A donor in a square quantum well in a strong magnetic field

A unit charge sits at the origin, and the electron is kept to −1 < z < 3 by hard walls, with no image forces. In effective atomic units the nonrelativistic electron has H = ½(p + A)² − 10 − 1/r, with A = 10(−y, x, 0), so B = 20, and the lowest Landau level is at 0. In the 3D continuum, enclose E, the lowest level with L_z = −3.

Bounds, including those on constants and percentages, are rounded outwards (lower ones down, upper ones up), as are the least and greatest depths. Gaps and percentages come from the printed numbers.

Binding is measured from the empty well's lowest level, (1/32)π² ≈ 0.308425.

The Landau level n costs 20n. Let Vₙ(z) be the attraction's element between levels 0 and n. A unit charge at the origin has V₀ = √10·[(15 − 18ζ² + 12ζ⁴ − 8ζ⁶)g + 30ζ − 16ζ³ + 8ζ⁵]/48, with ζ = √10·|z| and g = √π exp(ζ²) erfc ζ. That peaks at (5/16)√(10π) ≤ 1.752, where (Vₙ/V₀)² = 1/16, 9/640 and 5/1024 for n = 1, 2, 3, and falls as 1/|z| − 0.2/|z|³. On n ≥ 1, a computed matrix norm gives 1/r ≤ 0.43n√B, so the attraction and E use at most 0.43/√20 + 0.30843/20 ≤ 0.12 of those levels' cost. Completing the square on them puts E between the lowest levels of the 1D wells V₀ and
  W = V₀ + Y/0.88,  Y = Σ Vₙχₙ over all n ≥ 1.
Freezing z gives χₙ = Vₙ/(20n), and Schur's test allows the smoothed χₙ = (20n + ½p_z²)⁻¹Vₙ, taken on the whole line. The table's Y is summed from unrounded Vₙ.
z | axial attraction | V₀ | V₁ | V₂ | frozen Y | smoothed Y
0 | ∞ | 1.75 | 0.438 | 0.21 | 0.011 | 0.0095
0.15 | 6.67 | 1.68 | 0.387 | 0.17 | 0.0084 | 0.0076
0.3 | 3.33 | 1.52 | 0.290 | 0.11 | 0.0046 | 0.0045
0.6 | 1.67 | 1.17 | 0.141 | 0.034 | 0.0010 | 0.0011
1.2 | 0.833 | 0.740 | 0.0379 | 0.0042 | 7.2e-5 | 8.2e-5
3 | 0.333 | 0.326 | 0.00342 | 8.3e-5 | 5.8e-7 | 6.0e-7

The nodes of u″ = −q²u, q² = 2(depth + ε), count the levels below ε. Take ε = −0.89 with the frozen W's greatest depth in each step, and ε = −0.72 with V₀'s least. Start from u(−1) = 0, and carry q and u′/u unrounded.
z | greatest | q | final u′/u | least | q | final u′/u
−1 to −0.5 | 1.29 | 0.894 | 1.86 | 0.851 | 0.512 | 1.96
−0.5 to −0.4 | 1.41 | 1.02 | 1.48 | 1.28 | 1.06 | 1.54
−0.4 to −0.2 | 1.65 | 1.23 | 0.900 | 1.39 | 1.16 | 0.965
−0.2 to −0.1 | 1.73 | 1.30 | 0.670 | 1.63 | 1.35 | 0.713
−0.1 to 0.1 | 1.77 | 1.33 | 0.273 | 1.71 | 1.41 | 0.267
0.1 to 0.26 | 1.73 | 1.30 | −1.50e-4 | 1.56 | 1.30 | −0.00546
0.26 to 0.36 | 1.58 | 1.17 | −0.139 | 1.44 | 1.20 | −0.150
0.36 to 0.47 | 1.46 | 1.07 | −0.269 | 1.31 | 1.09 | −0.285
0.47 to 0.58 | 1.32 | 0.927 | −0.375 | 1.19 | 0.970 | −0.402
0.58 to 0.71 | 1.2 | 0.787 | −0.479 | 1.06 | 0.825 | −0.518
0.71 to 0.9 | 1.08 | 0.616 | −0.607 | 0.917 | 0.628 | −0.658
0.9 to 1 | 0.92 | 0.245 | −0.653 | 0.85 | 0.510 | −0.732
1 to 1.3 | 0.854 | 0.268i | −0.785 | 0.692 | 0.237i | −0.916
1.3 to 1.7 | 0.695 | 0.624i | −0.913 | 0.55 | 0.583i | −1.22
1.7 to 3 | 0.553 | 0.821i | −2.16 | 0.326 | 0.888i | 3.85 (after a node)
With 0 and 1 nodes, −0.89 ≤ E ≤ −0.72.

With fine steps, and χ₁ to χ_N smoothed and used in the trial f(z)(|0⟩ + Σχₙ|n⟩):
N | lower | upper | gap/binding | seconds
0 | −0.8138 | −0.8096 | 0.37% | 0.2
1 | −0.8135 | −0.8124 | 0.098% | 0.2
3 | −0.81348 | −0.81276 | 0.064% | 0.1
10 | −0.81348 | −0.81279 | 0.062% | 0.1
40 | −0.81348 | −0.81279 | 0.062% | 0.2
Relative gaps use the electron's binding energy at the best upper bound, 1.121215. The adiabatic approximation, which keeps V₀ alone, has its level between −0.80966 and −0.80961. So the fine steps account for a gap of at most 0.0045%, and that approximation misses between 0.27% and 0.35% of the binding.

The adiabatic state has ⟨V₀⟩ ≈ 1.26, ⟨z⟩ ≈ 0.48 and √⟨z²⟩ ≈ 0.783 (uncertified), and rms distance from the axis √(8/20) ≈ 0.632.

Varying L_z:
L_z | lower | upper
0 | −2.099 | −2.050
−1 | −1.2599 | −1.2556
−2 | −0.9716 | −0.9701
−3 | −0.81348 | −0.81279
−4 | −0.70980 | −0.70941
−5 | −0.63481 | −0.63455